A lower bound worked in full for chlorophosphaethyne (ClCP), (4e, 4o)

The model geometry is linear, with these bond lengths in Å: C–P 1.55; C–Cl 1.64. H is the Coulomb Hamiltonian of 4 electrons in the 4 natural orbitals of a ¹A₁ CASSCF/cc-pVDZ solution, with 17 inner orbitals (11 a₁, 3 b₁, 3 b₂) kept full.

Orbitals (C2v labels; main atomic weights):
1 (b₁), 2 (b₂): π(C–P); P 3p 50%, C 2p 48%
3 (b₁), 4 (b₂): π*(C–P); P 3p 49%, C 2p 48%

With E_pq = Σ_σ a†_pσ a_qσ, and leaving out the constant energy of the nuclei and inner orbitals, H = Σ h_pq E_pq + ½ Σ (pq|rs)(E_pq E_rs − δ_qr E_ps). The integrals below, rounded to whole millihartrees (mEh), define this finite model, whose lower bounds say nothing about the continuum. Those not related to them by permutation symmetry are zero.
h₁₁ = −1533, h₂₂ = −1533, h₃₃ = −1271, h₄₄ = −1271, h₁₃ = 109, h₂₄ = 109
(11|11) = 410, (22|22) = 410, (33|33) = 430, (44|44) = 430, (11|22) = 375, (11|33) = 406, (11|44) = 376, (22|33) = 376, (22|44) = 406, (33|44) = 394
(12|12) = 17, (13|13) = 120, (14|14) = 12, (23|23) = 12, (24|24) = 120, (34|34) = 18
(11|13) = −39, (11|24) = −37, (12|14) = −1, (12|23) = −1, (12|34) = 15, (13|22) = −37, (13|24) = 96, (13|33) = −55, (13|44) = −50, (14|23) = 12, (14|34) = −2, (22|24) = −39, (23|34) = −2, (24|33) = −50, (24|44) = −55

Enclose its lowest singlet energy E by a trial state and a certificate short enough to check.

Energy bounds are rounded outwards (lower ones down, upper ones up), and floors on eigenvalues and the certificate's constant are rounded down. Gaps come from the printed energies.

The determinant Φ with occupations |2200⟩ has E₀ = 2h₁₁ + 2h₂₂ + (11|11) + (22|22) + 4(11|22) − 2(12|12) = −3846. These orthogonal functions have its spin:
E₃₁E₄₂Φ, with squared norm 4 and coupling to Φ 4(13|24) − 2(14|23) = 360
E₃₁²Φ/2, with coupling to Φ (13|13) = 120, lies −2h₁₁ + 2h₃₃ − (11|11) + (33|33) − 4(11|22) + 4(22|33) + 2(12|12) − 2(23|23) = 558 above it
E₄₂²Φ/2, with coupling to Φ (24|24) = 120
E₃₁²E₄₂²Φ/4, with coupling to Φ 0
On Φ and these, H − E₀ has the lower triangle [0; 360, 3126; 120, 354, 558; 120, 354, 0, 558; 0, 360, 120, 120, 1162]. The coefficients 1, −0.08, −0.16, −0.16, 0.05 give E ≤ −3846 − 71.5142/1.0793 ≤ −3912.25. Full CI, which is numerically exact, gives E ≤ −3914.702, so the correlation energy E₀ − E is 68.702 mEh.

On 4 electrons, H is a sum over pairs of K = (h + h′)/3 + v, where h and h′ act on the pair's two electrons and v is their repulsion. A singlet has on average 3 singlet and 3 triplet pairs. Each costs at least K's lowest eigenvalue for its spin (the D condition). The normalized pair 11 has 2×(−1533)/3 + 410 = −612.0, and 12 has (−1533 − 1533)/3 + 375 ± 17. Here are K's blocks, as rounded lower triangles, each with a floor on its eigenvalues that was proved by exact elimination.
Singlet 11, 13, 22, 24, 33, 44: [−612.0; −3.8, −408.7; 17.0, −1.4, −612.0; −1.4, 27.0, −3.8, −408.7; 120.0, −26.4, 12.0, −2.8, −417.3; 12.0, −2.8, 120.0, −26.4, 18.0, −417.3] ≥ −677.5
Singlet 12, 14, 23, 34: [−630.0; −1.7, −546.7; −1.7, 111.0, −546.7; 108.0, −15.7, −15.7, −435.3] ≥ −678.3
Triplet 12, 14, 23, 34: [−664.0; 0.3, −570.7; −0.3, −81.0, −570.7; 84.0, −11.7, 11.7, −471.3] ≥ −695.7
Triplet 13, 24: [−648.7; 3.0, −648.7] ≥ −651.7
So E ≥ −3×678.3 − 3×695.7 = −4122.0, a gap of 302% of the correlation energy.

Holes give the Q condition. The full shell has the Fock elements F₁₁ = −1533 + 410 + 2×375 − 17 + 2×406 − 120 + 2×376 − 12 = 1042, F₂₂ = −1533 + 410 + 2×375 − 17 + 2×376 − 12 + 2×406 − 120 = 1042, F₃₃ = −1271 + 430 + 2×406 − 120 + 2×376 − 12 + 2×394 − 18 = 1361, F₄₄ = −1271 + 430 + 2×376 − 12 + 2×406 − 120 + 2×394 − 18 = 1361, F₁₃ = −156 and F₂₄ = −156, and the energy tr(h + F) = −802. Its 4 holes have −F for h and the same repulsion, and form 3 singlet and 3 triplet pairs.
Singlet 11, 13, 22, 24, 33, 44: [−284.7; 18.4, −275.0; 17.0, −1.4, −284.7; −1.4, 27.0, 18.4, −275.0; 120.0, −4.2, 12.0, −2.8, −477.3; 12.0, −2.8, 120.0, −4.2, 18.0, −477.3] ≥ −544.0
Singlet 12, 14, 23, 34: [−302.7; 14.0, −413.0; 14.0, 111.0, −413.0; 108.0, 0, 0, −495.3] ≥ −544.0
Triplet 12, 14, 23, 34: [−336.7; 16.0, −437.0; −16.0, −81.0, −437.0; 84.0, 4.0, −4.0, −531.3] ≥ −562.7
Triplet 13, 24: [−515.0; 3.0, −515.0] ≥ −518.0
So E ≥ −802 − 3×544.0 − 3×562.7 = −4122.1, a gap of 302%.

Subtracting squares first does better. Let γ_pq = ⟨E_pq⟩ and Γ_pq,rs = Σ_στ ⟨a†_pσ a†_qτ a_sτ a_rσ⟩ = Γ_qp,sr = Γ_rs,pq in a real state, so that ⟨H⟩ = Σ h_pq γ_pq + ½ Σ (pr|qs) Γ_pq,rs. ‖B‖² is ⟨B†B⟩ summed over any spin components, P†_pq = a†_p↑a†_q↓ + a†_q↑a†_p↓ (one term if p = q), and σ_pq = a†_p σ a_q with Pauli's matrices.
s₁ = ‖E₁₃ + 0.57E₂₄ + 0.26E₃₁ + 0.26E₄₂‖² = 0.0676γ₁₁ + 0.0676γ₂₂ + γ₃₃ + 0.3249γ₄₄ + 1.0676Γ₁₃,₃₁ + 0.3925Γ₂₄,₄₂ + 0.52Γ₁₁,₃₃ + 0.8164Γ₁₂,₃₄ + 1.2752Γ₁₄,₃₂ + 0.2964Γ₂₂,₄₄
s₂ = ‖E₂₄ + 0.17E₃₁ + 0.17E₄₂ + 0.03E₁₁‖² = 0.0298γ₁₁ + 0.0289γ₂₂ + γ₄₄ + 0.0009Γ₁₁,₁₁ + 0.0289Γ₁₃,₃₁ + 1.0289Γ₂₄,₄₂ + 0.0102Γ₁₁,₁₃ + 0.0702Γ₁₂,₁₄ + 0.34Γ₁₂,₃₄ + 0.0578Γ₁₄,₃₂ + 0.34Γ₂₂,₄₄
s₃ = ‖P†₁₁ + 0.89P†₂₂ + 0.2P†₃₃ + 0.18P†₄₄‖² = 1.8645 − γ₁₁ − 0.7921γ₂₂ − 0.04γ₃₃ − 0.0324γ₄₄ + 0.5Γ₁₁,₁₁ + 0.39605Γ₂₂,₂₂ + 0.02Γ₃₃,₃₃ + 0.0162Γ₄₄,₄₄ + 0.89Γ₁₁,₂₂ + 0.2Γ₁₁,₃₃ + 0.18Γ₁₁,₄₄ + 0.178Γ₂₂,₃₃ + 0.1602Γ₂₂,₄₄ + 0.036Γ₃₃,₄₄
s₄ = ‖σ₁₃ + σ₂₄ − 0.27σ₄₂ − 0.26σ₃₁‖² = 0.2028γ₁₁ + 0.2187γ₂₂ + 3γ₃₃ + 3γ₄₄ − 2.1352Γ₁₃,₁₃ − 1.0676Γ₁₃,₃₁ − 2.1458Γ₂₄,₂₄ − 1.0729Γ₂₄,₄₂ + 1.56Γ₁₁,₃₃ + 1.06Γ₁₂,₃₄ + 2.12Γ₁₂,₄₃ − 4.2808Γ₁₄,₂₃ − 2.1404Γ₁₄,₃₂ + 1.62Γ₂₂,₄₄
s₅ = ‖E₁₂ + 0.91E₃₄ − 0.75E₂₁ − 0.7E₄₃‖² = 0.5625γ₁₁ + γ₂₂ + 0.49γ₃₃ + 0.8281γ₄₄ + 1.5625Γ₁₂,₂₁ + 1.3181Γ₃₄,₄₃ − 1.5Γ₁₁,₂₂ − 2.765Γ₁₃,₂₄ + 2.87Γ₁₄,₂₃ − 1.274Γ₃₃,₄₄
s₆ = ‖E₂₄ + 0.17E₃₁ + 0.17E₄₂ − 0.15E₃₃‖² = 0.0289γ₁₁ + 0.0289γ₂₂ + 0.0225γ₃₃ + γ₄₄ − 0.051γ₁₃ + 0.0289Γ₁₃,₃₁ + 1.0289Γ₂₄,₄₂ + 0.0225Γ₃₃,₃₃ + 0.34Γ₁₂,₃₄ − 0.051Γ₁₃,₃₃ + 0.0578Γ₁₄,₃₂ + 0.34Γ₂₂,₄₄ − 0.351Γ₂₃,₄₃
s₇ = ‖E₂₁ + 0.94E₄₃ + 0.76E₁₂ + 0.71E₃₄‖² = γ₁₁ + 0.5776γ₂₂ + 0.8836γ₃₃ + 0.5041γ₄₄ + 1.5776Γ₁₂,₂₁ + 1.3877Γ₃₄,₄₃ + 1.52Γ₁₁,₂₂ + 2.8488Γ₁₃,₂₄ + 2.9592Γ₁₄,₂₃ + 1.3348Γ₃₃,₄₄
s₈ = ‖P†₂₂ − 0.9P†₁₁ + 0.17P†₄₄ − 0.14P†₃₃‖² = 1.8585 − 0.81γ₁₁ − γ₂₂ − 0.0196γ₃₃ − 0.0289γ₄₄ + 0.405Γ₁₁,₁₁ + 0.5Γ₂₂,₂₂ + 0.0098Γ₃₃,₃₃ + 0.01445Γ₄₄,₄₄ − 0.9Γ₁₁,₂₂ + 0.126Γ₁₁,₃₃ − 0.153Γ₁₁,₄₄ − 0.14Γ₂₂,₃₃ + 0.17Γ₂₂,₄₄ − 0.0238Γ₃₃,₄₄
s₉ = ‖E₂₃ + 0.98E₁₄‖² = γ₃₃ + 0.9604γ₄₄ + 0.9604Γ₁₄,₄₁ + Γ₂₃,₃₂ + 1.96Γ₁₃,₄₂

In ⟨H⟩ − 167.5s₁ − 49s₂ − 35.7s₃ − 7.5s₄ − 10s₅ − 58s₆ − 6s₇ − 12s₈ − 28.2s₉, these coefficients change:
constant: −1.8645×35.7 − 1.8585×12 ≥ −88.87
γ₁₁: −1533 − 0.0676×167.5 − 0.0298×49 + 35.7 − 0.2028×7.5 − 0.5625×10 − 0.0289×58 − 6 + 0.81×12 ≈ −1515.19
γ₂₂: −1533 − 0.0676×167.5 − 0.0289×49 + 0.7921×35.7 − 0.2187×7.5 − 10 − 0.0289×58 − 0.5776×6 + 12 ≈ −1522.24
γ₃₃: −1271 − 167.5 + 0.04×35.7 − 3×7.5 − 0.49×10 − 0.0225×58 − 0.8836×6 + 0.0196×12 − 28.2 ≈ −1499.04
γ₄₄: −1271 − 0.3249×167.5 − 49 + 0.0324×35.7 − 3×7.5 − 0.8281×10 − 58 − 0.5041×6 + 0.0289×12 − 0.9604×28.2 ≈ −1491.81
γ₁₃: 218 + 0.051×58 ≈ 220.96
Γ₁₁,₁₁: 205 − 0.0009×49 − 0.5×35.7 − 0.405×12 ≈ 182.25
Γ₁₂,₂₁: 17 − 1.5625×10 − 1.5776×6 ≈ −8.09
Γ₁₃,₁₃: 406 + 2.1352×7.5 ≈ 422.01
Γ₁₃,₃₁: 120 − 1.0676×167.5 − 0.0289×49 + 1.0676×7.5 − 0.0289×58 ≈ −53.91
Γ₁₄,₄₁: 12 − 0.9604×28.2 ≈ −15.08
Γ₂₂,₂₂: 205 − 0.39605×35.7 − 0.5×12 ≈ 184.86
Γ₂₃,₃₂: 12 − 28.2 = −16.2
Γ₂₄,₂₄: 406 + 2.1458×7.5 ≈ 422.09
Γ₂₄,₄₂: 120 − 0.3925×167.5 − 1.0289×49 + 1.0729×7.5 − 1.0289×58 ≈ −47.79
Γ₃₃,₃₃: 215 − 0.02×35.7 − 0.0225×58 − 0.0098×12 ≈ 212.86
Γ₃₄,₄₃: 18 − 1.3181×10 − 1.3877×6 ≈ −3.51
Γ₄₄,₄₄: 215 − 0.0162×35.7 − 0.01445×12 ≈ 214.25
Γ₁₁,₁₃: −78 − 0.0102×49 ≈ −78.5
Γ₁₁,₂₂: 17 − 0.89×35.7 + 1.5×10 − 1.52×6 + 0.9×12 ≈ 1.91
Γ₁₁,₃₃: 120 − 0.52×167.5 − 0.2×35.7 − 1.56×7.5 − 0.126×12 ≈ 12.55
Γ₁₁,₄₄: 12 − 0.18×35.7 + 0.153×12 = 7.41
Γ₁₂,₁₄: −74 − 0.0702×49 ≈ −77.44
Γ₁₂,₃₄: 192 − 0.8164×167.5 − 0.34×49 − 1.06×7.5 − 0.34×58 ≈ 10.92
Γ₁₂,₄₃: 24 − 2.12×7.5 = 8.1
Γ₁₃,₂₄: 30 + 2.765×10 − 2.8488×6 ≈ 40.56
Γ₁₃,₃₃: −110 + 0.051×58 ≈ −107.04
Γ₁₃,₄₂: 24 − 1.96×28.2 ≈ −31.27
Γ₁₄,₂₃: 30 + 4.2808×7.5 − 2.87×10 − 2.9592×6 ≈ 15.65
Γ₁₄,₃₂: 192 − 1.2752×167.5 − 0.0578×49 + 2.1404×7.5 − 0.0578×58 ≈ −11.73
Γ₂₂,₃₃: 12 − 0.178×35.7 + 0.14×12 ≈ 7.33
Γ₂₂,₄₄: 120 − 0.2964×167.5 − 0.34×49 − 0.1602×35.7 − 1.62×7.5 − 0.34×58 − 0.17×12 ≈ 14.06
Γ₂₃,₄₃: −100 + 0.351×58 ≈ −79.64
Γ₃₃,₄₄: 18 − 0.036×35.7 + 1.274×10 − 1.3348×6 + 0.0238×12 ≈ 21.73
Sharing each, unrounded, among its equal moments gives new integrals, and a new K.
Singlet 11, 13, 22, 24, 33, 44: [−645.63; −3.43, −636.64; 1.91, −1.41, −645.11; −1.41, 4.64, −3.77, −630.38; 12.55, −23.61, 7.33, −2.83, −573.64; 7.41, −2.83, 14.06, −26.40, 21.73, −566.04] ≥ −648.01
Singlet 12, 14, 23, 34: [−645.57; −3.39, −641.41; −1.17, 1.96, −647.30; 9.51, −15.17, −5.49, −606.46] ≥ −648.06
Triplet 12, 14, 23, 34: [−629.39; −1.39, −611.25; −0.83, 13.69, −614.90; 1.41, −11.17, 1.49, −599.44] ≥ −629.52
Triplet 13, 24: [−528.82; 35.91, −534.80] ≥ −567.85
So E ≥ −88.87 − 3×648.06 − 3×629.52 = −3921.61, a gap of 10%, and with the short trial state −3921.61 ≤ E ≤ −3912.25.

What each square buys, with the weights optimized afresh each time:
square | E ≥ with those up to it | E ≥ with all but it
s₁ | −3979.1 | −4081.1
s₂ | −3967.0 | −3923.6
s₃ | −3946.5 | −3949.5
s₄ | −3934.5 | −3929.9
s₅ | −3932.7 | −3926.6
s₆ | −3931.4 | −3924.7
s₇ | −3930.4 | −3931.4
s₈ | −3926.7 | −3930.3
s₉ | −3921.2 | −3926.7

A semidefinite program over all squares of aa, a†a† and a†a (DQG) certifies −3917.40 (a gap of 3.9%, in 0.03 s). Adding T1 and T2′, the sums of two squares of cubic operators whose three-electron terms cancel, gives −3915.535 (a gap of 1.2%, in 0.06 s).